The best order of 5 unequal screened charges in a linear harmonic trap

5 classical particles move on the x axis: 3 of kind A (charge q = 2, trap energy x²), 1 of kind B (charge q = 3, trap energy 1.5x²) and 1 of kind C (charge q = 9, trap energy 4.5x²). A pair at distance r adds qq′ exp(−r)/r. Find the order in the ground state, and enclose its energy E₀.

Bounds, including the cost of other orders, are rounded outwards (lower ones down, upper ones up), and the closest rival's energy down and its slack up. Percentages come from the printed bounds.

Clusters first. Write each trap energy as kx²/2. The k total 18, so Lagrange's identity bounds the trap energy below by Σ_pairs kk′r²/36, and each pair can be minimized alone.
pair | number | energy | best r | minimum
AA | 3 | (1/9)r² + 4 exp(−r)/r | 1.959 | 0.7143
AB | 3 | (1/6)r² + 6 exp(−r)/r | 1.959 | 1.0715
AC | 3 | (1/2)r² + 18 exp(−r)/r | 1.959 | 3.2144
BC | 1 | (3/4)r² + 27 exp(−r)/r | 1.959 | 4.8216
So E₀ ≥ 19.82. The sum of a triple's three such pair energies has the minimum (certified as below) AAA 2.754 (×1), ABA 3.555 (×3), ACA 8.016 (×3), ACB 10.377 (×3). Each pair lies in 3 triples, and dividing the total by 3 gives E₀ ≥ 22.86. The 5 clusters of 4, divided by 3, give 26.66.

In a fixed order each pair energy is convex in x′ − x, so it lies above its tangent at trial positions, a constant force qq′ e⁻ʳ(1 + r)/r². The particles then decouple. With G the net force on one from the others, minimizing kx²/2 − Gx gives E ≥ E_trial − Σ (kx − G)²/(2k) for that whole order. Take AACBA at −2.38, −1.45, −0.12, 1.32, 2.37. For each later particle, a row gives the distance, the pair energy and the force on that particle.
A₁ | 0.93, 1.69701, 3.522 | 2.26, 0.83111, 1.199 | 3.7, 0.04009, 0.051 | 4.75, 0.00729, 0.009
A₂ | 1.33, 3.57939, 6.271 | 2.77, 0.13573, 0.185 | 3.82, 0.02296, 0.029
C₃ | 1.44, 4.4424, 7.527 | 2.49, 0.59935, 0.84
B₄ | 1.05, 1.99964, 3.904
particle | G | kx | slack
A₁ | −4.781 | −4.76 | 0.00011
A₂ | −2.963 | −2.9 | 0.00099
C₃ | −0.897 | −1.08 | 0.0019
B₄ | 3.859 | 3.96 | 0.0017
A₅ | 4.782 | 4.74 | 0.00044
The rows' pair energies sum to 2.5755 + 3.73808 + 5.04175 + 1.99964, and the trap adds 16.06220. The minimum for AACBA is therefore in [29.4120, 29.4172].

trial for AACBA | lower | upper | gap/E₀
equal spacing 1.2 from −2.5, matched to the equilibrium | 16 | 31 | 51%
equilibrium rounded to 0.1 | 28.76 | 29.48 | 2.4%
equilibrium rounded to 0.01 | 29.4120 | 29.4172 | 0.018%
equilibrium rounded to 0.001 | 29.416631 | 29.416655 | 8.2×10⁻⁵%
Measured from the final upper bound, the cluster bounds leave 33%, 22% and 9.4%.

The closest rival, AACAB, taken at −2.39, −1.46, −0.12, 1.17, 2.15, has the unbalanced forces 0.02, 0.091, −0.186, 0.028, 0.037, so it can't go below its energy less its slack, 29.812 − 0.005 = 29.807. Certifying all 10 orders (up to reflection) at their equilibria, in interval arithmetic, took 0.01 s.
rank | order | spacings | E, at least
1 | AACBA | 0.93, 1.34, 1.44, 1.05 | 29.416651
2 | AACAB | 0.93, 1.33, 1.29, 0.98 | 29.812
3 | AABCA | 0.90, 0.89, 1.37, 1.53 | 30.230
4 | AAACB | 0.90, 0.79, 1.25, 1.58 | 30.298
5 | ABACA | 1.03, 0.87, 1.24, 1.53 | 30.369
6 | ACAAB | 1.53, 1.23, 0.76, 0.95 | 30.87
7 | AABAC | 0.89, 0.87, 0.82, 1.22 | 32.83
8 | AAABC | 0.88, 0.76, 0.83, 1.35 | 32.85
9 | ABAAC | 1.01, 0.84, 0.71, 1.21 | 33.08
10 | BAAAC | 0.93, 0.73, 0.71, 1.21 | 33.62
The first equilibrium's energy is at most 29.416652. So 29.416651 ≤ E₀ ≤ 29.416652, and the ground state is AACBA. Any inequivalent order costs at least 0.39 more, about 1.3% of E₀.